A particle in a wavy disc with the harmonics 3, 5 and 6

A hard wall follows (1.25ρ cos t, ρ sin t), with ρ = 1 + 0.05 cos 3t − 0.05 cos 5t − 0.02 cos 6t. Bound the lowest eigenvalue λ of the continuum −∇² inside.

Bounds, including those on the sums u and v, are rounded outwards (lower ones down, upper ones up). Percentages come from the printed bounds.

The area is 1.253375π, so Faber–Krahn gives λ ≥ 4.614. In polar coordinates, these two sums solve −∇²ψ = k²ψ exactly, for k = 2.16 and 2.23:

u = J₀(2.16r) − 0.05 J₁(2.16r) cos θ + 0.31 J₂(2.16r) cos 2θ + 0.46 J₃(2.16r) cos 3θ + 0.24 J₄(2.16r) cos 4θ − 3.5 J₅(2.16r) cos 5θ − 6.4 J₆(2.16r) cos 6θ
v = J₀(2.23r) − 0.09 J₁(2.23r) cos θ + 0.34 J₂(2.23r) cos 2θ + 0.46 J₃(2.23r) cos 3θ + 0.25 J₄(2.23r) cos 4θ − 2.8 J₅(2.23r) cos 5θ − 4.8 J₆(2.23r) cos 6θ

Along the part of the wall that symmetry doesn't repeat, with each term rounded to four decimals and left out if that gives zero:

t | r, θ | u on the wall | v on the wall
0° | 1.225, 0.0° | −0.1182 − 0.0229 + 0.1439 + 0.1122 + 0.0214 − 0.0877 − 0.0370 = 0.0117 | −0.1563 − 0.0389 + 0.1606 + 0.1196 + 0.0247 − 0.0807 − 0.0330 = −0.0040
15° | 1.263, 12.1° | −0.1543 − 0.0212 + 0.1335 + 0.0961 + 0.0156 − 0.0493 − 0.0130 = 0.0074 | −0.1913 − 0.0356 + 0.1485 + 0.1022 + 0.0180 − 0.0453 − 0.0116 = −0.0151
30° | 1.268, 24.8° | −0.1593 − 0.0195 + 0.0951 + 0.0324 − 0.0038 + 0.0570 + 0.0381 = 0.0400 | −0.1961 − 0.0327 + 0.1057 + 0.0344 − 0.0044 + 0.0523 + 0.0340 = −0.0068
45° | 1.132, 38.7° | −0.0207 − 0.0199 + 0.0298 − 0.0416 − 0.0148 + 0.0601 + 0.0147 = 0.0076 | −0.0603 − 0.0345 + 0.0335 − 0.0446 − 0.0172 + 0.0555 + 0.0132 = −0.0544
60° | 0.967, 54.2° | 0.1736 − 0.0167 − 0.0363 − 0.0629 − 0.0076 − 0.0005 − 0.0081 = 0.0415 | 0.1353 − 0.0296 − 0.0414 − 0.0679 − 0.0089 − 0.0004 − 0.0072 = −0.0201
75° | 0.933, 71.5° | 0.2145 − 0.0091 − 0.0882 − 0.0499 + 0.0023 − 0.0256 − 0.0029 = 0.0411 | 0.1771 − 0.0163 − 0.1006 − 0.0539 + 0.0027 − 0.0237 − 0.0026 = −0.0173
90° | 1.020, 90.0° | 0.1086 − 0.1227 + 0.0115 + 0.0133 = 0.0107 | 0.0693 − 0.1392 + 0.0134 + 0.0120 = −0.0445
105° | 1.104, 108.5° | 0.0107 + 0.0083 − 0.1060 + 0.0741 + 0.0041 + 0.0551 − 0.0075 = 0.0388 | −0.0291 + 0.0145 − 0.1196 + 0.0795 + 0.0048 + 0.0509 − 0.0067 = −0.0057
120° | 1.127, 125.8° | −0.0149 + 0.0150 − 0.0426 + 0.0897 − 0.0130 + 0.0010 − 0.0191 = 0.0161 | −0.0546 + 0.0260 − 0.0480 + 0.0961 − 0.0150 + 0.0009 − 0.0171 = −0.0117
135° | 1.132, 141.3° | −0.0207 + 0.0199 + 0.0298 + 0.0416 − 0.0148 − 0.0601 + 0.0147 = 0.0104 | −0.0603 + 0.0345 + 0.0335 + 0.0446 − 0.0172 − 0.0555 + 0.0132 = −0.0072
150° | 1.165, 155.2° | −0.0561 + 0.0224 + 0.0901 − 0.0272 − 0.0029 − 0.0392 + 0.0239 = 0.0110 | −0.0955 + 0.0385 + 0.1011 − 0.0291 − 0.0033 − 0.0361 + 0.0214 = −0.0030
165° | 1.207, 167.9° | −0.1003 + 0.0229 + 0.1300 − 0.0878 + 0.0135 + 0.0405 − 0.0102 = 0.0086 | −0.1389 + 0.0391 + 0.1454 − 0.0936 + 0.0156 + 0.0373 − 0.0091 = −0.0042
180° | 1.225, 180.0° | −0.1182 + 0.0229 + 0.1439 − 0.1122 + 0.0214 + 0.0877 − 0.0370 = 0.0085 | −0.1563 + 0.0389 + 0.1606 − 0.1196 + 0.0247 + 0.0807 − 0.0330 = −0.0040

A fine grid with a bound on the second derivative proves u ≥ 0.0057 and v ≤ −0.0028 on the whole wall. As v(0) = 1, a nodal domain of v lies inside, so λ ≤ 2.23² = 4.9729. If u were negative somewhere inside, that nodal domain would have the level 2.16², and so by Faber–Krahn an area of at least 1.239π. For r ≤ 0.15, |Jₘ(x)| ≤ (x/2)ᵐ/m! gives u ≥ J₀(0.324) − 0.013 > 0. The remaining area 1.230875π is too small. So u is positive, and by Barta λ ≥ 2.16² = 4.6656. Linear programs for the coefficients, which must leave a margin for the gaps in the grid, give:

highest order | lower | upper | gap/upper | time
0 | 3.52 | 6.74 | 48% | 0.2 s
1 | 3.67 | 5.84 | 37% | 0.3 s
2 | 4.14 | 5.57 | 26% | 0.3 s
4 | 4.35 | 5.25 | 17% | 0.4 s
7 | 4.72 | 4.95 | 4.6% | 0.8 s
11 | 4.798 | 4.870 | 1.5% | 0.9 s
17 | 4.822 | 4.845 | 0.47% | 1.2 s

The best lower bound, 4.822, beats Faber–Krahn by 4.5%.